The magnetization curve of the spin-1 Heisenberg double sawtooth chain

Each cell n ∈ ℤ has spins aₙ, bₙ and cₙ of length 1 (ħ = 1), and

H = H₀ − h Sᶻ_total, with H₀ = Σₙ [aₙ·bₙ + aₙ·cₙ + bₙ·aₙ₊₁ + cₙ·aₙ₊₁ + 0.75 aₙ·aₙ₊₁].

Bound M, the ground state's Sᶻ per cell, for h ≥ 0.

Bounds on energies, M and h are rounded outwards (lower ones down, upper ones up). Widths come from the printed bounds.

Let e(h) be the ground-state energy per cell. At h = 1.8, the translates of

K = a₁·b₁ + a₁·c₁ + b₁·a₂ + c₁·a₂ + 0.75 a₁·a₂ − 0.9 aᶻ₁ − 0.9 aᶻ₂ − 1.8 bᶻ₁ − 1.8 cᶻ₁

add up to H. The lowest sectors of K begin at −6.2181 for total Sᶻ = 0 (19 states), −6.136 for 1 (16), −5.104 for 2 (10) and −3.35 for 3 (4). So e(1.8) ≥ −6.219.

Below, L ≤ e comes in the same way from clusters of up to seven spins, with optimized weights. These are separate certificates, which are not printed, and L(1.8) = −6.118 improves on the bound from K. A matrix-product state with ⟨H₀⟩ ≤ ε and magnetization m (both rounded safely) gives e ≤ U = ε − hm, rounded up. Reversing all spins shows that M ≥ 0 for h > 0. A ground state at h is a trial state at h′, so (h′ − h)M ≤ U(h) − L(h′), and the best h′ on each side gives the last column. A cluster certificate proves M = 3 for h > 7.001.

h | ε | m | U | L | proved M
0 | −4.3045 | 1 | −4.3045 | −4.327 | within ±1.01
0.6 | −4.3045 | 1 | −4.9045 | −4.918 | 0.962 to 1.012
1.2 | −4.3045 | 1 | −5.5045 | −5.516 | 0.981 to 1.023
1.8 | −4.3045 | 1 | −6.1045 | −6.118 | 0.98 to 1.16
2.4 | −3.6883 | 1.264 | −6.7219 | −6.798 | 1.00 to 1.54
3 | −3.0691 | 1.5 | −7.5691 | −7.643 | 1.28 to 1.72
3.6 | −2.4118 | 1.6933 | −8.5076 | −8.597 | 1.44 to 2.01
4.2 | −1.2619 | 2 | −9.6619 | −9.718 | 1.77 to 2.10
4.8 | −1.2619 | 2 | −10.8619 | −10.917 | 1.90 to 2.24
5.4 | 0.1746 | 2.2774 | −12.1233 | −12.202 | 2.01 to 2.49
6 | 1.5475 | 2.5188 | −13.5653 | −13.612 | 2.27 to 2.70
6.6 | 2.7047 | 2.7023 | −15.1304 | −15.184 | 2.53 to 2.87
7.2 | 4.75 | 3 | −16.85 | −16.85 | 3

The trial energy −4.3045 − h exceeds L(0) by at most 0.0225 and L(1.8) by at most 0.0135, so 1 − 0.0225/h ≤ M ≤ 1 + 0.0135/(1.8 − h) in between. For 0.45 ≤ h ≤ 1.35, this keeps M within 0.950 to 1.030, where 1 is 1/3 of saturation. The trial state at h = 0 has, averaged over n, ⟨aᶻₙ⟩ = −0.675, ⟨bᶻₙ⟩ = 0.838, ⟨cᶻₙ⟩ = 0.838, ⟨aₙ·bₙ⟩ = −1.210, ⟨aₙ·cₙ⟩ = −1.210, ⟨bₙ·aₙ₊₁⟩ = −1.210, ⟨cₙ·aₙ₊₁⟩ = −1.210 and ⟨aₙ·aₙ₊₁⟩ = 0.713.

The trial states stay at m ≈ 2 (2/3 of saturation) from h = 4.2 to 4.8, but with U − L up to 0.0561 there, M is held only loosely. The trial state at h = 4.2 has, averaged over n, ⟨aᶻₙ⟩ = 0.062, ⟨bᶻₙ⟩ = 0.969, ⟨cᶻₙ⟩ = 0.969, ⟨aₙ·bₙ⟩ = −0.093, ⟨aₙ·cₙ⟩ = −0.093, ⟨bₙ·aₙ₊₁⟩ = −0.093, ⟨cₙ·aₙ₊₁⟩ = −0.093 and ⟨aₙ·aₙ₊₁⟩ = −1.187.

At h = 1.2, the rows 0 and 1.8 give (−4.327 + 5.5045)/1.2 ≤ M ≤ (−5.5045 + 6.118)/0.6. That interval depends on the cluster (a run of sites in the order a₁, b₁, c₁, a₂, …) as follows.

best of up to three clusters of each length, by the sum of both L | L(0) | L(1.8) | M(1.2) | width, as a part of saturation | time
a₁…a₂ | −5.25001 | −6.219 | 0.21 to 1.20 | 33% | 0.03 s
a₁…b₂ | −4.853 | −6.196 | 0.54 to 1.16 | 21% | 0.08 s
a₁…c₂ | −4.386 | −6.171 | 0.93 to 1.12 | 6.3% | 0.2 s
first table (up to 7 spins) | −4.327 | −6.118 | 0.981 to 1.023 | 1.4% | 0.3 s

The rounded table can't prove an exactly flat plateau, but it limits how wide one can be. A state of magnetization M has ⟨H₀⟩ ≥ L + hM for every row of the first table. To be a ground state it must lie at or below every trial energy, which is possible only between the fields listed here for chosen values of M.

M | ⟨H₀⟩ ≥ | lowest h | highest h
0 | −4.327 | 0 | (−4.3045 + 4.327)/1 ≤ 0.03
1 | −4.316 | 0 | (−3.6883 + 4.316)/(1.264 − 1) ≤ 2.38
2 | −1.317 | (−1.317 + 2.4118)/(2 − 1.6933) ≥ 3.56 | (0.1746 + 1.317)/(2.2774 − 2) ≤ 5.38